Ground-state energy of soft matter in 3 dimensions with the contact repulsion max(0, 1 − r/1.7)³

Identical classical particles lie in 3 dimensions at mean density 1, with the pair energy v(r) = max(0, 1 − r/1.7)³. They may coincide. Bound e₀, the infimum of the energy per particle e over all periodic configurations, with any cell and any number of particles in it.

Bounds are rounded outwards (lower ones down, upper ones up). Unless stated otherwise, gaps come from the printed bounds, and shares of the gap are rounded so that they add up.

Poisson summation gives, for any smooth and rapidly falling radial h,
e = [ĥ(0) − h(0)]/2 + ½ Σ n (v − h)(r) + ½ Σ m ĥ(k),
where n is the mean number of partners at distance r, m ≥ 0 is the Bragg intensity at |k| > 0 (1 for each reciprocal vector of a lattice), and transforms use exp(−2πik·x). The first term is Cohn and Kumar's bound if h ≤ v and ĥ ≥ 0. Numerically v̂(0) = 1.029, and v̂ stays above −10⁻⁵ up to k = 4.

The best trial crystal from a wider scan, and four of its rivals, with each pair on a site costing v(0) = 1. Both v and e use the unrounded r, and e covers all shells, with the tail bounded.
crystal | per site | first three r (n) on other sites | v(r) | e, at most
simple hexagonal (c/a = 0.9) | 1 | 0.978 (2), 1.087 (6), 1.462 (12) | 0.0766, 0.0470, 0.00275 | 0.23403
bcc | 1 | 1.091 (8), 1.26 (6), 1.782 (12) | 0.0459, 0.0173, 0 | 0.23583
fcc | 1 | 1.122 (12), 1.587 (6), 1.944 (24) | 0.0392, 0.000291, 0 | 0.23614
fcc | 2 | 1.414 (24), 2 (12), 2.449 (48) | 0.00475, 0, 0 | 0.558
ideal hcp | 2 | 1.414 (24), 2 (12), 2.309 (4) | 0.00475, 0, 0 | 0.558

A certificate of degree 3. With x = 0.8πr² and y = πk²/0.8, the transform takes x, x², x³ times e⁻ˣ to 1.5 − y, 3.75 − 5y + y², 13.125 − 26.25y + 10.5y² − y³ times 0.8^(−3/2) e⁻ʸ. So
h = (0.46 + 0.1095x + 0.05157x² − 0.01257x³) e⁻ˣ has
ĥ = 0.8^(−3/2) (0.65265625 − 0.0373875y − 0.080415y² + 0.01257y³) e⁻ʸ.
Interval arithmetic proves h ≤ v and ĥ ≥ 0. It's nearly tight at r = 1.01 (v = 0.06687, h = 0.06684), r = 1.46 (v = 0.002814, h = 0.002800) and k = 1.07 (ĥ = 2.2×10⁻⁵). With ĥ(0) = 0.91211 it gives e₀ ≥ 0.2260.

Higher degrees, verified in the same way, with the best of five widths. Gaps are relative to the upper bound. The shells (uncertified) are the first with a weight over 0.001 in the relaxed optimum, the cheapest n, m ≥ 0 that obey Poisson's formula to that degree. No configuration need have them.
degree | x/πr² | r (n) | k (m) | lower bound | gap | seconds (for that width)
3 | 0.8 | 1.01 (6.07), 1.465 (18.2) | 1.072 (9.84) | 0.22637 | 3.3% | 0.05
7 | 0.8 | 1.056 (7.82), 1.454 (12.6), 2.139 (46.1) | 1.076 (9.33), 1.576 (15.9) | 0.23178 | 0.96% | 0.04
15 | 0.8 | 1.052 (7.56), 1.436 (12.1), 2.082 (36.9) | 1.073 (9.14), 1.548 (14) | 0.23241 | 0.69% | 0.1
27 | 1 | 1.052 (7.58), 1.435 (12), 2.076 (35.6) | 1.073 (9.15), 1.547 (13.9) | 0.23245 | 0.68% | 0.2
41 | 1 | 1.052 (7.58), 1.435 (12), 2.076 (35.5) | 1.073 (9.15), 1.547 (13.9) | 0.23245 | 0.68% | 0.4
So 0.23245 ≤ e₀ ≤ 0.23403.

The gap, from unrounded values, shell by shell in the best trial state:
shell | n or m | share of gap
r = 0.978 | 2 | 8.8%
r = 1.087 | 6 | 2.7%
r = 1.462 | 12 | 1.9%
k = 1.023 | 2 | 20.6%
k = 1.063 | 6 | 2.1%
k = 1.475 | 12 | 18.3%
Farther shells supply 45.6%.

The last h also proves e₀ ≥ 0.46384ρ − 0.23139 at every density ρ.